Nucleation of superconductivity at a surface in a reversing magnetic field

The linearized Ginzburg–Landau operator H = −∂²/∂x² + (−i∂/∂y − A(x))² acts in the continuum half-plane, with ∂ψ/∂x = ½ψ at x = 0. The field B = A′ is −2 for 0 < x < 0.5, −1 for 0.5 < x < 2.5 and 1 for x > 2.5, and A(0) = 0. Enclose E, the bottom of the spectrum.

Bounds are rounded outwards (lower ones down, upper ones up), and the least values of G and the parabolas' minima are rounded down. Gaps come from the printed numbers.

Here A = −2x, −x − 0.5 and x − 5.5 in turn. For ψ = e^(iky)f(x), the potential for f is (A − k)², with lowest level E(k).

From above, take f = 11 + 20x − 4x² on 0 < x < 5.5, and 0 elsewhere.
x | ∫f² | ∫f′² | ∫Af² | ∫A²f²
0 to 0.5 | 1261/10 | 488/3 | −299/4 | 3771/70
0.5 to 2.5 | 9632/5 | 512/3 | −62528/15 | 335264/35
2.5 to 5.5 | 10368/5 | 576 | −21384/5 | 338256/35
The best k is ⟨A⟩ ≈ −2.06492, with energy 0.2204 + 4.6769 − 4.2639 + 0.0147 (the last from the boundary), so E ≤ 0.649.

At k = −2.2, for any continuous F, expanding ∫(f′ + Ff)² ≥ 0 bounds E(k) by the least of G = F′ − F² + (A + 2.2)².
x | F | G | least
0 to 0.25 | −0.5 − 1.6x | 2.99 − 10.4x + 1.44x² | 0.480
0.25 to 0.5 | −0.87 − 0.12x | 3.9631 − 9.0088x + 3.9856x² | 0.455
0.5 to 0.75 | −1.09 + 0.32x | 2.0219 − 2.7024x + 0.8976x² | 0.500
0.75 to 1 | −1.24 + 0.52x | 1.8724 − 2.1104x + 0.7296x² | 0.491
1 to 1.25 | −1.32 + 0.6x | 1.7476 − 1.816x + 0.64x² | 0.477
1.25 to 1.5 | −1.32 + 0.6x | 1.7476 − 1.816x + 0.64x² | 0.459
1.5 to 1.75 | −1.32 + 0.6x | 1.7476 − 1.816x + 0.64x² | 0.463
1.75 to 2 | −1.25 + 0.56x | 1.8875 − 2x + 0.6864x² | 0.489
2 to 2.25 | −0.93 + 0.4x | 2.4251 − 2.656x + 0.84x² | 0.473
2.25 to 2.5 | −0.39 + 0.16x | 2.8979 − 3.2752x + 0.9744x² | 0.461
2.5 to 2.75 | −0.39 + 0.16x | 10.8979 − 6.4752x + 0.9744x² | 0.460
2.75 to 3 | −1.05 + 0.4x | 10.1875 − 5.76x + 0.84x² | 0.467
3 to 3.25 | −1.53 + 0.56x | 9.1091 − 4.8864x + 0.6864x² | 0.478
3.25 to 3.5 | −1.79 + 0.64x | 8.3259 − 4.3088x + 0.5904x² | 0.477
3.5 to 3.75 | −1.79 + 0.64x | 8.3259 − 4.3088x + 0.5904x² | 0.464
3.75 to 4 | −1.79 + 0.64x | 8.3259 − 4.3088x + 0.5904x² | 0.470
above 4 | −2.83 + 0.9x | 3.7811 − 1.506x + 0.19x² | 0.797
The boundary term has the right sign, as F(0) = −0.5 ≥ −0.5, so E(−2.2) ≥ 0.455, against an uncertified estimate of 0.582.

Outside −5.5 ≤ k ≤ 2.5, |A − k| ≥ 2.5 for 0 ≤ x ≤ 2.5. Any zero of A − k then has 2.5 magnetic lengths of uniform field on each side. Cut out with Neumann ends, that oscillator starts above 0.98|B|, and the potential is higher everywhere else, so E(k) ≥ 0.98. In between, E(k) − k² is a minimum of functions linear in k, so it's concave and lies above its chords. Fine step potentials bound E(k) at each node:
k | E(k) ≥ | parabola below E back to the last node (rounded) | its minimum
−5.5 | 9.465 | – | –
−2.7 | 0.732 | k² + 5.0811k + 7.1609 | 0.732 at −2.7
−2.3 | 0.585 | k² + 4.6325k + 5.9498 | 0.584 at −2.32
−2.18 | 0.582 | k² + 4.4550k + 5.5415 | 0.579 at −2.23
−2 | 0.605 | k² + 4.3078k + 5.2206 | 0.581 at −2.15
−1.7 | 0.696 | k² + 4.0033k + 4.6117 | 0.605 at −2
−1 | 0.968 | k² + 3.0886k + 3.0566 | 0.671 at −1.54
−0.2 | 0.999 | k² + 1.2388k + 1.2068 | 0.823 at −0.62
0.7 | 0.999 | k² − 0.5000k + 0.8590 | 0.796 at 0.25
1.6 | 0.999 | k² − 2.3000k + 2.1190 | 0.796 at 1.15
2.5 | 0.999 | k² − 4.1000k + 4.9990 | 0.796 at 2.05
The weakest stretch, −2.3 to −2.18, gives E ≥ 0.579.

Finite elements at k = −2.215 give E ≤ 0.58189. Adding nodes where the bound is weakest, with each E(k) bounded to five places:
nodes | weakest k | lower | gap/max abs(B) | seconds
2 | −0.97 | −12 | 6.3 | 0.5
4 | −2.31 | −0.8 | 0.69 | 0.8
7 | −2.48 | 0.37 | 0.11 | 1
11 | −2.23 | 0.5804 | 7.5e-4 | 2
13 | −2.22 | 0.58177 | 6.0e-5 | 2
With 13 nodes, the parabolas stay above the unrounded upper bound outside [−2.23, −2], so any minimizing k lies there.

At k = −2.215, ⟨x⟩ ≈ 2.47, ⟨(A − k)²⟩ ≈ 0.311 and E″ ≈ 1.1, and the regions hold 0.0154, 0.4955 and 0.4891 of the state (uncertified). The band dips at least 0.418 below the bulk Landau level 1.